The critical coupling of a finite-range well in three dimensions

A particle in three dimensions has H = p² − λv, with ħ = 1, v = (1 − r)² for r < 1 and v = 0 beyond. Enclose the coupling λ₁ above which it has a negative level.

Bounds are rounded outwards (lower ones down, upper ones up), and β is rounded up. Gaps and percentages come from the rounded numbers as printed.

The lowest state f is radial. Here ∇²f = f″ + 2f′/r, with weight r². At zero energy f ∝ 1/r outside, so f′(1) = −f(1). Let G invert f ↦ −∇²f; here Grⁿ = (n + 3 − rⁿ⁺²)/((n + 2)(n + 3)). Then 1/λ₁ is the top eigenvalue of the positive Birman–Schwinger operator K = Gv. The trace of K is (Gv)(0) = 1/2 − 2/3 + 1/4 = 1/12, so λ₁ ≥ 12.

For f > 0 and g = Kf, −∇²g = vf, so Barta's inequality and the Rayleigh quotient of g give inf f/g ≤ λ₁ ≤ ∫vfg/∫vg². Integrals use ∫rⁿ = 1/(n + 3) with the weight.

With f = 1, vf = 1 − 2r + r² and g = (1/60)h, where h = 5 − 10r² + 10r³ − 3r⁴.
  (5 − 10r² + 10r³ − 3r⁴)(f/g − 12) = 120r² − 120r³ + 36r⁴ = 30r²(r − 2)² + 6r⁴ ≥ 0
  ∫vfh = 5/3 − 5/2 − 1 + 5 − 33/7 + 2 − 1/3 = 5/42
  ∫vh² = 25/3 − 25/2 − 15 + 50 − 230/7 − 30 + 70 − 58 + 289/11 − 13/2 + 9/13 = 1325/3003
So λ₁ ≥ 12 and λ₁ ≤ 60·(5/42)/(1325/3003) = 858/53 < 16.1887.

With f = 5 − 10r² + 10r³ − 3r⁴, vf = 5 − 10r − 5r² + 30r³ − 33r⁴ + 16r⁵ − 3r⁶ and g = (1/168)h, where h = 55 − 140r² + 140r³ + 42r⁴ − 168r⁵ + 132r⁶ − 48r⁷ + 7r⁸.
  (55 − 140r² + 140r³ + 42r⁴ − 168r⁵ + 132r⁶ − 48r⁷ + 7r⁸)(f/g − 61/4) = 5/4 + 455r² − 455r³ − 2289r⁴/2 + 2562r⁵ − 2013r⁶ + 732r⁷ − 427r⁸/4 = r²(1 − r)[(1 − r)[(1 − r)[r(1 − r)(305 − 427r/4) + 305r/2 + 305/2] + 729/4] + 181/2] + 119r²/4 + 5/4 ≥ 0
  ∫vfh = 275/3 − 275/2 − 195 + 625 − 2305/7 − 660 + 3595/3 − 632 − 3911/11 + 4963/6 − 665 + 315 − 93 + 16 − 21/17 = 18065/3927
  ∫vh² = 3025/3 − 3025/2 − 2475 + 7700 − 3140 − 11340 + 53980/3 − 4888 − 166146/11 + 63185/3 − 10010 − 4140 + 10060 − 8108 + 4020 − 4000/3 + 5545/19 − 77/2 + 7/3 = 30092/627
So λ₁ ≥ 61/4 = 15.25 and λ₁ ≤ 168·(18065/3927)/(30092/627) < 16.1029.

By the trace, K's other eigenvalues are at most 1/12 − 127891/2059410 ≤ 0.022 = β. This f has ∫vf² = 25/3 − 25/2 − 15 + 50 − 230/7 − 30 + 70 − 58 + 289/11 − 13/2 + 9/13 = 1325/3003, and Temple's inequality for K gives λ₁ ≥ (∫vfg − β∫vf²)/(∫vg² − β∫vfg) = (18065/659736 − 0.022·(1325/3003))/(7523/4424112 − 0.022·(18065/659736)) > 16.0969.

So 16.0969 ≤ λ₁ ≤ 16.1029, a gap of 0.037% of λ₁ itself. Numerically (uncertified) λ₁ ≈ 16.10095. On the same scale the lower bounds 12.0000, 12.0000, 15.2500 and 16.0969 miss it by 25%, 25%, 5.3% and 0.025%, and the upper bounds 16.1887 and 16.1029 by 0.54% and 0.012%.